A positive trion: a moment bootstrap for the energy, and which identities to add

Particles 1, 2 and 3 move with masses 2.5, 2.5 and 1 and charges 1, 1 and −1, and their centre of mass is at rest. The distances of 1 and 2 from 3 are a and b, and from each other u. Throughout, ∇² stands for Σ∇ᵢ²/mᵢ and ∇f·∇g for Σ∇ᵢf·∇ᵢg/mᵢ, summed over the moving particles. E is the ground-state energy. In units with ħ = 1, in which the Coulomb energy of unit charges at unit distance is 1,
  H = −∇²/2 + V, with V = −1/a − 1/b + 1/u.
A large variational calculation gives E ≈ −0.379609 (computed), and the continuum starts at −5/14. The task is to prove a lower bound without a basis set.

The configurations are |a − b| ≤ u ≤ a + b. The cosines of the triangle's angles at 1, 2 and 3 are c₁ = (a² + u² − b²)/(2au), c₂ = (b² + u² − a²)/(2bu) and c = (a² + b² − u²)/(2ab). The lowest state is unique and has no nodes, so it is a function of a, b and u that is symmetric in a and b. With Δ = ∇²,
  |∇a|² = 7/5, |∇b|² = 7/5, |∇u|² = 4/5, ∇a·∇b = c, ∇a·∇u = 2c₁/5, ∇b·∇u = 2c₂/5, Δa = 14/(5a), Δb = 14/(5b), Δu = 8/(5u).

Let ψ be the lowest state, ⟨X⟩ the mean of X with weight |ψ|², and g = ∇ ln ψ. For any function f, ⟨f(H − E)⟩ = 0, which after integrating by parts reads
  ⟨f|g|²/2 + f(V − E) − Δf/4⟩ = 0.
For any vector field Y, integrating by parts gives
  ⟨Y·g + div Y/2⟩ = 0,
where div(h∇v) = ∇h·∇v + hΔv. Here Y and ∇f must stay bounded near the charges, have no jumps, and grow at most like a power, so that no boundary term is left. The bootstrap keeps a few of these identities, forgets that they come from a wave function, and allows any probability distribution of the configuration and of g that satisfies them. The bound is the lowest energy of any allowed distribution. An identity that this distribution already satisfies can't improve it alone. One that it violates may not either, if other distributions tie with it. To prove a bound, add the identities with multipliers, so that f and Y become sums, and κ multiplies the virial theorem, ⟨|g|²/2 − V′/2⟩ = 0, where V′ is the derivative of V with respect to a dilation, which multiplies each term by its degree in length. Completing the square in g gives
  ⟨f(V − E) − κV′/2 − Δf/4 + div Y/2 − |Y|²/(2(f + κ))⟩ ≤ 0, provided that f ≥ 0 and f + κ ≥ 0.
So if the function in these brackets is nowhere negative with E₀ in place of E, then (E − E₀)⟨f⟩ ≥ 0, and E ≥ E₀. “Proved” means that this was verified rigorously for all configurations by Bernstein subdivision. Proved bounds are rounded down, and the gaps and their percentages come from the bounds and E as printed. Limits are for ε → 0⁺, and a vanishing probability can still add to a mean that is large there. The distributions are rounded, so they meet even the kept identities only to within about 3% of their terms.

Each round scans a list of 25 simple identities for single additions, taking each f with its matching Y. It also looks for groups, by adding all the identities up to some degree and, if they gain, dropping the least useful in turn. It sets aside additions that gain too little, are numerically doubtful, or would bring more than 8 new identities or 20 in all. Of the rest it keeps the one with the largest estimate of ln(old gap/new gap)/(n + 1), even if another has a better bound. Here n is the number of identities added, and the gap is to the computed E. Any other additions shown are picked afterwards, and only if their bounds are worse and don't nearly tie. The tests on the distributions also come afterwards, and play no part in the choice.

Start with (1) and (2):
  (1) f = 1: ⟨|g|²⟩/2 − ⟨1/a⟩ − ⟨1/b⟩ + ⟨1/u⟩ − E = 0.
  (2) Y = ∇a + ∇b: ⟨∇a·g⟩ + ⟨∇b·g⟩ + 7⟨1/a⟩/5 + 7⟨1/b⟩/5 = 0.
With f = 1 and Y = 0.715∇a + 0.715∇b, E ≥ −1.23 is proved, which leaves a gap of 0.85 to the computed E.
The allowed distribution with the lowest energy is about this one (computed), which no wave function has:
  probability 1 at a = 1/ε + 5, b = 5, u = 1/ε (particle 1 far away, in line on the same side of 3), with g = −0.715∇a − 0.715∇b
  probability 2.2ε at a = 5 + ε, b = ε, u = 5 (particle 2 at 3, in line on the same side of 3), with g = −0.715∇a − 0.715∇b

Round 1. Some of the candidate identities, tested on this distribution with E = −1.23:
  (3) Y = ∇u: ⟨∇u·g⟩ + 4⟨1/u⟩/5 = 0.
    Here the left side is 0 + 0 ≈ 0.00.
  (4) The virial theorem, from ⟨[H, G]⟩ = 0 for the generator G of dilations: ⟨|g|²⟩/2 − ⟨1/a⟩/2 − ⟨1/b⟩/2 + ⟨1/u⟩/2 = 0.
    Here the left side is 1.23 + 0 − 1.20 + 0 ≈ 0.03.
  (5) f = a + b: ⟨(a + b)|g|²⟩/2 − 7⟨1/a⟩/10 − 7⟨1/b⟩/10 − 2 − ⟨a/b⟩ + ⟨a/u⟩ − ⟨b/a⟩ + ⟨b/u⟩ − E⟨a + b⟩ = 0.
    Here the left side tends to +∞.
  (6) Y = a∇b + b∇a: ⟨b∇a·g⟩ + ⟨a∇b·g⟩ + 7⟨a/b⟩/5 + 7⟨b/a⟩/5 + ⟨c⟩ = 0.
    Here the left side tends to −∞.
  (7) f = u²: ⟨u²|g|²⟩/2 − 6/5 − ⟨u²/a⟩ − ⟨u²/b⟩ + ⟨u⟩ − E⟨u²⟩ = 0.
    Here the left side tends to +∞.
  (8) Y = u²∇a + u²∇b: ⟨u²∇a·g⟩ + ⟨u²∇b·g⟩ + 7⟨u²/a⟩/5 + 7⟨u²/b⟩/5 + 2⟨u(c₁ + c₂)⟩/5 = 0.
    Here the left side tends to −∞.
Adding identities to those kept so far would give (computed):
  (3): no gain (meaning under about 1% of what is left to gain)
  (4): no gain
  (5) and (6): E ≥ −0.50
  (7) and (8): no gain
Keep (5) and (6). With f = 1 + 1.07a + 1.07b and Y = (1.35 + 0.9b)∇a + (1.35 + 0.9a)∇b, E ≥ −0.503 is proved, which leaves a gap of 0.12.
The allowed distribution with the lowest energy is about this one (computed), which no wave function has:
  probability 0.63 at a = 4.05, b = 0.86, u = 3.19 (in line on the same side of 3), with g = −0.34∇a − 0.799∇b
  probability 0.37 at a = 0.99, b = 0.99, u = 1.62 (110° apart as seen from 3), with g = −0.719∇a − 0.719∇b
  probability 0.75ε² at a = 1/ε² + 1/ε, b = 1/ε, u = 1/ε² (both far away, in line on the same side of 3), with g = −0.841∇b

Round 2. Some of the candidate identities, tested on this distribution with E = −0.503:
  (4) as above.
    Here the left side is 0.707 − 0.265 − 0.553 + 0.213 ≈ 0.102.
  (9) f = u: ⟨u|g|²⟩/2 − 2⟨1/u⟩/5 + 1 − ⟨u/a⟩ − ⟨u/b⟩ − E⟨u⟩ = 0.
    Here the left side is 2.31 − 0.17 + 1.00 − 1.10 − 2.94 + 1.69 ≈ 0.79.
  (10) Y = u∇a + u∇b: ⟨u∇a·g⟩ + ⟨u∇b·g⟩ + ⟨c₁ + c₂⟩/5 + 7⟨u/a⟩/5 + 7⟨u/b⟩/5 = 0.
    Here the left side is −3.65 − 4.27 + 0.12 + 1.54 + 4.12 ≈ −2.14.
  (11) Y = a∇a + b∇b: ⟨a∇a·g⟩ + ⟨b∇b·g⟩ + 21/5 = 0.
    Here the left side is −4.16 − 1.07 + 4.20 ≈ −1.03.
  (12) Y = u∇u: ⟨u∇u·g⟩ + 6/5 = 0.
    Here the left side is 0.34 + 1.20 ≈ 1.54.
  (3) as above.
    Here the left side is −0.058 + 0.341 ≈ 0.283.
Adding identities to those kept so far would give (computed):
  (4): E ≥ −0.493
  (11): no gain
  (9), (10), (11) and (12): E ≥ −0.425
  (10): E ≥ −0.491
  (3): E ≥ −0.481
Keep (9), (10), (11) and (12). Leaving one of them out would give, for example (computed):
  (9), (10) and (11) alone: E ≥ −0.460
  (9), (10) and (12) alone: E ≥ −0.452
With f = 1 + 1.23u and Y = (0.82 − 0.4a + 0.4b + 0.5u)∇a + (0.82 + 0.4a − 0.4b + 0.5u)∇b + 0.3u∇u, E ≥ −0.426 is proved, which leaves a gap of 0.046.
The allowed distribution with the lowest energy is about this one (computed), which no wave function has:
  probability 1 at a = 3.85, b = 1.14, u = 3.83 (80° apart as seen from 3), with g = −0.289∇a − 0.669∇b − 0.201∇u
  probability 0.37ε at a = 1.15/ε, b = 1.15/ε, u = 0.3/ε (both far away, 15° apart as seen from 3), with g = −0.407∇a − 0.407∇b − 0.244∇u
  probability 0.029ε² at a = 1/ε² + 1/ε, b = 1/ε², u = 1/ε (both far away, in line on the same side of 3), with g = −0.081∇a − 0.732∇b − 0.244∇u
  probability 0.016ε² at a = 1/ε² + 0.5/ε, b = 0.5/ε, u = 1/ε² + 1/ε (both far away, in line on opposite sides of 3), with g = −0.081∇a − 0.732∇b − 0.244∇u

Round 3. Some of the candidate identities, tested on this distribution with E = −0.426:
  (13) f = a² + b²: ⟨(a² + b²)|g|²⟩/2 − 21/5 − ⟨a²/b⟩ + ⟨a²/u⟩ − ⟨a⟩ − ⟨b²/a⟩ + ⟨b²/u⟩ − ⟨b⟩ − E⟨a² + b²⟩ = 0.
    Here the left side tends to +∞.
  (14) Y = a²∇b + b²∇a: ⟨b²∇a·g⟩ + ⟨a²∇b·g⟩ + 7⟨a²/b⟩/5 + 7⟨b²/a⟩/5 + ⟨ac⟩ + ⟨bc⟩ = 0.
    Here the left side tends to −∞.
  (3) as above.
    Here the left side is −0.306 + 0.209 ≈ −0.097.
  (15) Y = a∇u + b∇u: ⟨(a + b)∇u·g⟩ + ⟨c₁ + c₂⟩/5 + 4⟨a/u⟩/5 + 4⟨b/u⟩/5 = 0.
    Here the left side is −1.74 + 0.22 + 0.80 + 0.24 ≈ −0.48.
Adding identities to those kept so far would give (computed):
  (3), (13) and (14): E ≥ −0.403
  (15): no gain
  (3): E ≥ −0.420
Keep (3), (13) and (14). Leaving one of them out would give, for example (computed):
  (13) and (14) alone: E ≥ −0.418
With f = 1 − 0.064a − 0.064b + 0.78u + 0.0528a² + 0.0528b² and Y = (0.691 − 0.17a + 0.25b + 0.26u + 0.04b²)∇a + (0.691 + 0.25a − 0.17b + 0.26u + 0.04a²)∇b + (0.34u − 0.8)∇u, E ≥ −0.403 is proved, which leaves a gap of 0.023.
The allowed distribution with the lowest energy is about this one (computed), which no wave function has:
  probability 0.799 at a = 4.55, b = 1.92, u = 4.14 (65° apart as seen from 3), with g = −0.318∇a − 0.668∇b − 0.12∇u
  probability 0.14 at a = 6.32, b = 0.58, u = 6.9 (in line on opposite sides of 3), with g = −0.19∇a − 0.69∇b − 0.19∇u
  probability 0.033 at a = 1.07, b = 0.23, u = 0.84 (in line on the same side of 3), with g = −0.481∇a − 0.724∇b + 0.315∇u
  probability 0.028 at a = 0.45, b = 0.45, u = 0.9 (in line on opposite sides of 3), with g = −0.582∇a − 0.582∇b + 0.297∇u
  probability 3.3ε⁴ at a = 1/ε² + 1/ε, b = 1/ε, u = 1/ε² (both far away, in line on the same side of 3), with g = −0.758∇b
  probability 0.011ε at a = 0.8 + ε, b = 0.8, u = ε (particles 1 and 2 together), with g = −0.809∇a − 0.809∇b + 0.829∇u

Round 4. Some of the candidate identities, tested on this distribution with E = −0.403:
  (4) as above.
    Here the left side is 0.468 − 0.145 − 0.432 + 0.147 ≈ 0.038.
  (15) as above.
    Here the left side is −1.58 + 0.21 + 0.86 + 0.33 ≈ −0.18.
  (16) f = ab: ⟨ab|g|²⟩/2 − 7⟨a/b⟩/10 − 7⟨b/a⟩/10 − ⟨a⟩ + ⟨ab/u⟩ − ⟨b⟩ − ⟨c⟩/2 − E⟨ab⟩ = 0.
    Here the left side is 3.59 − 2.52 − 0.27 − 4.57 + 1.78 − 1.64 − 0.10 + 3.03 ≈ −0.70.
Adding identities to those kept so far would give (computed):
  (4): E ≥ −0.3999
  (15): E ≥ −0.4007
  (4), (15) and (16): E ≥ −0.3946
Keep (4), (15) and (16). Leaving one of them out would give, for example (computed):
  (4) and (15) alone: E ≥ −0.3973
  (15) and (16) alone: E ≥ −0.3986
With f = 1 + 0.24a + 0.24b + 1.43u + 0.224a² − 0.05ab + 0.224b², Y = (1.906 − 0.1a + 0.64b + 0.53u + 0.16b²)∇a + (1.906 + 0.64a − 0.1b + 0.53u + 0.16a²)∇b + (−2.3 − 0.5a − 0.5b + 1.53u)∇u and κ = 3, E ≥ −0.3952 is proved, which leaves a gap of 0.016.

Round 5. Some of the candidate identities:
  (17) Y = a²∇a + b²∇b: ⟨a²∇a·g⟩ + ⟨b²∇b·g⟩ + 14⟨a⟩/5 + 14⟨b⟩/5 = 0.
  (18) Y = ab∇a + ab∇b: ⟨ab∇a·g⟩ + ⟨ab∇b·g⟩ + ⟨a(21 + 5c)⟩/10 + ⟨b(21 + 5c)⟩/10 = 0.
  (19) Y = a²∇u + b²∇u: ⟨(a² + b²)∇u·g⟩ + 4⟨a²/u⟩/5 + 4⟨b²/u⟩/5 + 2⟨ac₁⟩/5 + 2⟨bc₂⟩/5 = 0.
  (20) Y = u²∇u: ⟨u²∇u·g⟩ + 8⟨u⟩/5 = 0.
Adding identities to those kept so far would give (computed):
  (17): no gain
  (17), (18) and (19): E ≥ −0.3912
  (7) and (8): E ≥ −0.3928
  (20): E ≥ −0.3940
  (18): E ≥ −0.3931
Keep (17), (18) and (19). Leaving one of them out would give, for example (computed):
  (17) and (18) alone: E ≥ −0.3921
  (17) and (19) alone: E ≥ −0.3933
With f = 1 + 0.227a + 0.227b + 0.75u + 0.1204a² − 0.09ab + 0.1204b², Y = (1.1882 − 0.04a + 0.423b + 0.23u + 0.008a² − 0.037ab + 0.086b²)∇a + (1.1882 + 0.423a − 0.04b + 0.23u + 0.086a² − 0.037ab + 0.008b²)∇b + (−1.26 − 0.25a − 0.25b + 0.774u + 0.01a² + 0.01b²)∇u and κ = 1, E ≥ −0.3916 is proved, which leaves a gap of 0.012.
One more round was tried, but did not end in a better proved bound.

With 17 identities, the gap is 1.4% of the first one, and 53% of the binding energy.